Temple's bound for H₇⁶⁺ as a piece of the body-centred cubic lattice

Nuclei 1–7, each of charge 1, are fixed at (0,1,1), (1,0,0), (2,1,1), (3,0,0), (3,0,2), (3,2,2) and (4,1,1), in units of 3/√3. An electron in ℝ³, at distances r₁, …, r₇ from them, has H = −½Δ − 1/r₁ − … − 1/r₇ in atomic units. We enclose its ground energy E from a trial function's mean ⟨H⟩ and variance σ².

Bounds are rounded outwards (lower ones down, upper ones up), and gaps come from the printed numbers. Each basis's ⟨H⟩ and Eckart's numerator are rounded up, and ρ and Eckart's denominator down.

The point group is C₁, and no two sites are equivalent. The distances, which the sums use unrounded, are
site | to 1 | to 2 | to 3 | to 4 | to 5 | to 6 | to 7 | others' charge/distance, summed | ⟨H⟩ in its 1s orbital
1 | 0 | 3 | 3.46 | 5.74 | 5.74 | 5.74 | 6.93 | 1.29 | −1.78
2 | 3 | 0 | 3 | 3.46 | 4.90 | 6 | 5.74 | 1.50 | −1.99
3 | 3.46 | 3 | 0 | 3 | 3 | 3 | 3.46 | 1.91 | −2.39
4 | 5.74 | 3.46 | 3 | 0 | 3.46 | 4.90 | 3 | 1.62 | −2.11
5 | 5.74 | 4.90 | 3 | 3.46 | 0 | 3.46 | 3 | 1.62 | −2.11
6 | 5.74 | 6 | 3 | 4.90 | 3.46 | 0 | 3 | 1.50 | −1.99
7 | 6.93 | 5.74 | 3.46 | 3 | 3 | 3 | 0 | 1.61 | −2.10

If ρ is at most the next level, then ⟨(H−E)(H−ρ)⟩ ≥ 0, so E ≥ ⟨H⟩ − σ²/(ρ − ⟨H⟩) once ⟨H⟩ < ρ. Birman–Schwinger with N Sturmian shells on each of the 7 sites and a bounded tail certifies these floors under the first three levels:
N | lowest | second | third | time
2 | −4.51 | −4.51 | −4.51 | 30 ms
4 | −2.71 | −2.57 | −2.52 | 90 ms
6 | −2.53 | −2.27 | −2.19 | 0.4 s
8 | −2.507 | −2.217 | −2.133 | 3.1 s
So take ρ = −2.22.

As a first trial function u, add up
e^(−0.8r₁²);
2e^(−0.8r₂²);
3e^(−0.1r₃²) + 10e^(−0.8r₃²);
3e^(−0.8r₄²);
3e^(−0.8r₅²);
−e^(−0.1r₆²) + 2e^(−0.8r₆²);
2e^(−0.8r₇²).
With T = −½Δ and V = T − H, normalized u has ⟨T⟩ = 0.461, ⟨V⟩ = 2.824, ‖Tu‖² = 0.731, 2⟨Tu,Vu⟩ = 3.512 and ⟨V²⟩ = 8.838. So ⟨H⟩ is in [−2.364, −2.363] and σ² = ‖Hu‖² − ⟨H⟩² ≈ 0.731 − 3.512 + 8.838 − 5.584, from unrounded integrals, is at most 0.473, which gives E ≥ −2.364 − 0.473/0.143 ≥ −5.68.

Now give each site Gaussians with exponents 0.02×2.5ʲ, j = 0–31 for s, 1–10 for p, 1–6 for d and 2–4 for f; the interval integrals take 28 s. Temple uses the Ritz vector, and Lehmann's bound is Temple's maximized over the basis, which grows in j or in angular momentum, whichever gives the smaller σ². The split is the percentage of σ² within 0.12 of a site, from 0.12 to 1.2, and beyond 1.2 (uncertified).
basis | size | ⟨H⟩ | σ² ≤ | split | Temple | Lehmann | its gap/(−E)
s, j≤3 | 28 | −2.409 | 0.320 | 32/51/17 | −4.11 | −3.98 | 63%
s, j≤6 | 49 | −2.457 | 0.246 | 70/18/12 | −3.50 | −3.34 | 35%
s, j≤10 | 77 | −2.459 | 0.0905 | 47/20/33 | −2.84 | −2.78 | 13%
sp, j≤10 | 287 | −2.492 | 0.0425 | 87/4/9 | −2.65 | −2.64 | 5.9%
sp, j≤15 | 322 | −2.4928 | 0.00909 | 43/14/43 | −2.527 | −2.524 | 1.3%
spd, j≤15 | 532 | −2.4947 | 0.00418 | 92/2/6 | −2.510 | −2.510 | 0.61%
spd, j≤20 | 567 | −2.49478 | 0.000718 | 56/12/32 | −2.4974 | −2.4972 | 0.097%
spd, j≤25 | 602 | −2.49478 | 0.000369 | 14/23/63 | −2.4962 | −2.4959 | 0.045%
spdf, j≤25 | 749 | −2.494853 | 6.71×10⁻⁵ | 62/13/25 | −2.49510 | −2.49507 | 0.0087%
spdf, j≤31 | 791 | −2.4948532 | 2.99×10⁻⁵ | 16/29/55 | −2.494962 | −2.494936 | 0.0033%
In the last row Temple's bound is 2.99×10⁻⁵/0.275 ≈ 0.00011 under ⟨H⟩, and beats the Sturmian floor −2.507.

Raising the top exponent from 18626 to 1.8×10⁶ divides σ² by 5.8 and lifts Temple's bound by 0.013, while the unrounded ⟨H⟩ moves by 8×10⁻⁹. A missing cusp costs variance in proportion to (charge × ψ)² at the site. The best ψ has |ψ| = 0.023 at {1}, |ψ| = 0.075 at {2}, |ψ| = 0.45 at {3}, |ψ| = 0.16 at {4}, |ψ| = 0.17 at {5}, |ψ| = 0.10 at {6} and |ψ| = 0.15 at {7}, which, counting every site, predicts shares of <1%, 2%, 68%, 9%, 10%, 3% and 8%; within 0.12 of the sites, the row spd, j≤15 has <1%, 2%, 67%, 9%, 10%, 4% and 7%.

Leaving out some of the 791 functions moves the two unrounded bounds as follows:
left out | ⟨H⟩ rises by | Lehmann falls by
j>10 | 7.2×10⁻⁶ | 0.12
exponents up to 0.05 | 1.7×10⁻⁷ | 2.4×10⁻⁶
p | 0.0011 | 0.017
d | 0.0012 | 0.0096
f | 6.4×10⁻⁵ | 0.00078
those on {1} | 0.00012 | 0.00068
those on {2} | 0.0010 | 0.0026
those on {3} | 0.032 | 0.062
those on {4} | 0.0042 | 0.015
those on {5} | 0.0046 | 0.011
those on {6} | 0.0016 | 0.0066
those on {7} | 0.0034 | 0.0054

The second level's floor from N = 4, −2.57, is under E itself and can't serve as ρ. With ρ = −2.27 from N = 6, Temple's last gap would be 0.00013 in place of 0.00011. Lehmann's method with two levels under ρ = −2.14 gives E ≥ −2.494917. Its floor for the second level, with the second Ritz value, puts that level in [−2.19426, −2.19368], which is [0.30059, 0.30124] above E. By Eckart's inequality, at most (⟨H⟩ − E)/(ρ − E) ≤ 6.4×10⁻⁵/0.274 ≤ 0.00024 of the last Ritz vector's squared norm lies outside the true state. Altogether −2.494917 ≤ E ≤ −2.4948532.